Is there a complete gap above band 1 of an oblique lattice with plane group p1?

An atom in the infinite continuum has H = −∇² + V with

V = −1.5 cos x − 1.5 cos y − sin(x + y).

The coordinates are the phases bᵢ·r of the cell's reciprocal basis, so ∇² = ∂x² + 0.5∂x∂y + 1.5∂y², with energies in units of ħ²b₁²/2m. Reciprocal vectors G = (h, j) have integer entries, and |G|² = h² + 0.5hj + 1.5j². Bound Δ = min E₂(k) − max E₁(k), over the whole Brillouin zone of the primitive cell. Γ is the point k = 0.

Bounds are rounded outwards (lower ones down, upper ones up), and squared distances are rounded up. Percentages and bounds on Δ come from the printed numbers, unless marked “before rounding” or “by slope”.

Term by term V ≥ −(1.5×1 + 1.5×1 + 1×1) = −4, and subdividing the cell proves V ≥ v = −3.49. Treated as separate oscillators (uncertified), the wells give Δ ≈ 1.6.

well at (in units of π) | per primitive cell | V | curvatures κ | quanta √(2κ) | lowest level
(0.14, 0.14) | 1 | −3.48 | 1.28, 4.43 | 1.60, 2.98 | −1.19

Symmetry and time reversal leave 1/2 of the zone, a polygon with corners (3/23, −12/23), (−3/23, 12/23), (14/23, −10/23), (9/23, 10/23) and (9/23, −13/23), where |k|² ≤ 12/23. Plane waves up to a cutoff give upper bounds. On the rest H(k) ≥ d(G) = (|G| − |k|max)² − 3.49. If every d exceeds 0.1, subtracting Σ V|G⟩⟨G|V/(d − 0.1) over them (Schur) gives a lower matrix, whose levels below 0.1 are lower bounds at every k. Where a coarse search puts the edges, the two matrices give:

G² up to | waves | least d | E₁ at (1/2, −1/2) | E₂ at (1/2, −1/2)
4.5 | 13 | (√6 − 0.722)² − 3.49 ≈ −0.5 | ≤ −1.29, no lower bound | ≤ −0.03, no lower bound
9 | 27 | (√12 − 0.722)² − 3.49 ≈ 4.0 | [−1.432, −1.418] | [−0.211, −0.194]
18 | 51 | (√19.5 − 0.722)² − 3.49 ≈ 10.2 | [−1.42329, −1.42315] | [−0.20197, −0.20184]

With 51 waves, the symmetry points and corners show that Δ ≤ −0.2 + 1.43 = 1.23:

k | levels for V = 0 | E₁ | E₂
Γ | 0, 1 (×2) | [−1.47, −1.46] | [−0.04, −0.03]
(1/2, 0) | 1/4 (×2) | [−1.46, −1.45] | [−0.15, −0.14]
(0, 1/2) | 3/8 (×2) | [−1.44, −1.43] | [−0.14, −0.13]
(1/2, −1/2) | 1/2 (×2) | [−1.43, −1.42] | [−0.21, −0.20]
(3/23, −12/23) | 9/23 (×2) | [−1.43, −1.42] | [−0.15, −0.14]
(14/23, −10/23) | 12/23 (×3) | [−1.43, −1.42] | [−0.20, −0.19]

In between, use that H(k) − |k|² is affine in k. Cut the domain into six cells and freeze the lowest state of each centre. Its energy is at least E₁ and convex in k, so the corners prove E₁ ≤ −1.16:

corners | top Ritz value there
(0, 0), (−3/23, 12/23), (9/23, 10/23) | −1.29, −1.33, −1.29
(3/23, −12/23), (0, 0), (6/23, −1/23) | −1.25, −1.41, −1.40
(3/23, −12/23), (14/23, −10/23), (6/23, −1/23) | −1.30, −1.34, −1.34
(3/23, −12/23), (14/23, −10/23), (9/23, −13/23) | −1.36, −1.35, −1.41
(6/23, −1/23), (0, 0), (9/23, 10/23) | −1.42, −1.38, −1.23
(6/23, −1/23), (14/23, −10/23), (9/23, 10/23) | −1.42, −1.18, −1.16

For E₂, cut the domain afresh, and in each cell add to the lower matrix a large multiple of the projector on the centre's lowest state. That has rank one, so the least eigenvalue μ is still at most E₂. For any point c, μ − |k − c|² is concave in k, so its least value at the corners bounds the whole cell. With rounded entries this gives E₂ ≥ −0.59:

corners | μ there | c | squared distance to c | least difference
(0, 0), (−3/23, 12/23), (9/23, 10/23) | −0.05, −0.24, −0.21 | (0.1, 0.39) | 0.26, 0.07, 0.10 | −0.31
(3/23, −12/23), (0, 0), (6/23, −1/23) | −0.23, −0.08, −0.11 | (0.18, −0.36) | 0.05, 0.20, 0.17 | −0.28
(3/23, −12/23), (14/23, −10/23), (6/23, −1/23) | −0.16, −0.27, −0.14 | (0.43, −0.37) | 0.15, 0.04, 0.17 | −0.31
(3/23, −12/23), (14/23, −10/23), (9/23, −13/23) | −0.18, −0.21, −0.20 | (0.4, −0.47) | 0.09, 0.05, 0.02 | −0.27
(6/23, −1/23), (0, 0), (9/23, 10/23) | −0.12, −0.06, −0.20 | (0.25, 0.27) | 0.15, 0.21, 0.08 | −0.28
(6/23, −1/23), (14/23, −10/23), (9/23, 10/23) | −0.12, −0.34, −0.29 | (0.5, −0.02) | 0.07, 0.25, 0.30 | −0.59

Conversely, E₁ ≥ −1.42329 at (1/2, −1/2) and E₂ ≤ −0.20184 there too, so Δ ≤ 1.22145. The slack is the distance to that, as a share of its size. Now bisect the worst cell repeatedly, each half keeping its parent's bound if that is better. Here the corner values and distances aren't rounded. For comparison, the last column uses only that √(E + 3.49) has slope at most 1 in k, with at least as many cells.

cells | max E₁ ≤ | min E₂ ≥ | Δ ≥ | slack | time | Δ ≥, by slope
3 + 3 | −0.84 | −0.75 | 0.09 | 93% | 25 ms | −3.97
6 + 6 | −1.16 | −0.59 | 0.57 | 53% | 57 ms | −2.24
24 + 24 | −1.372 | −0.229 | 1.143 | 6.4% | 0.3 s | −0.18
100 + 100 | −1.4202 | −0.2020 | 1.2182 | 0.27% | 1.1 s | 0.60
400 + 100 | −1.42315 | −0.20197 | 1.22118 | 0.022% | 2.7 s | 0.95

So 1.22118 ≤ Δ ≤ 1.22145, and the gap is complete. Before rounding, the cutoff's uncertainty in the two levels behind the upper bound makes up nearly all of this interval. The cells that could still hold the edges are too spread out to locate them. The oscillator estimate is about 1.3 times the gap.

The same proof at other depths gives:

V scaled by | max E₁ | min E₂ | Δ
0.25 | [0.18, 0.19] | [0.35, 0.36] | [0.16, 0.18]
0.5 | [−0.31, −0.30] | [0.32, 0.33] | [0.62, 0.64]
0.75 | [−0.85, −0.84] | [0.09, 0.11] | [0.93, 0.96]
1 | [−1.42329, −1.42315] | [−0.20197, −0.20184] | [1.22118, 1.22145]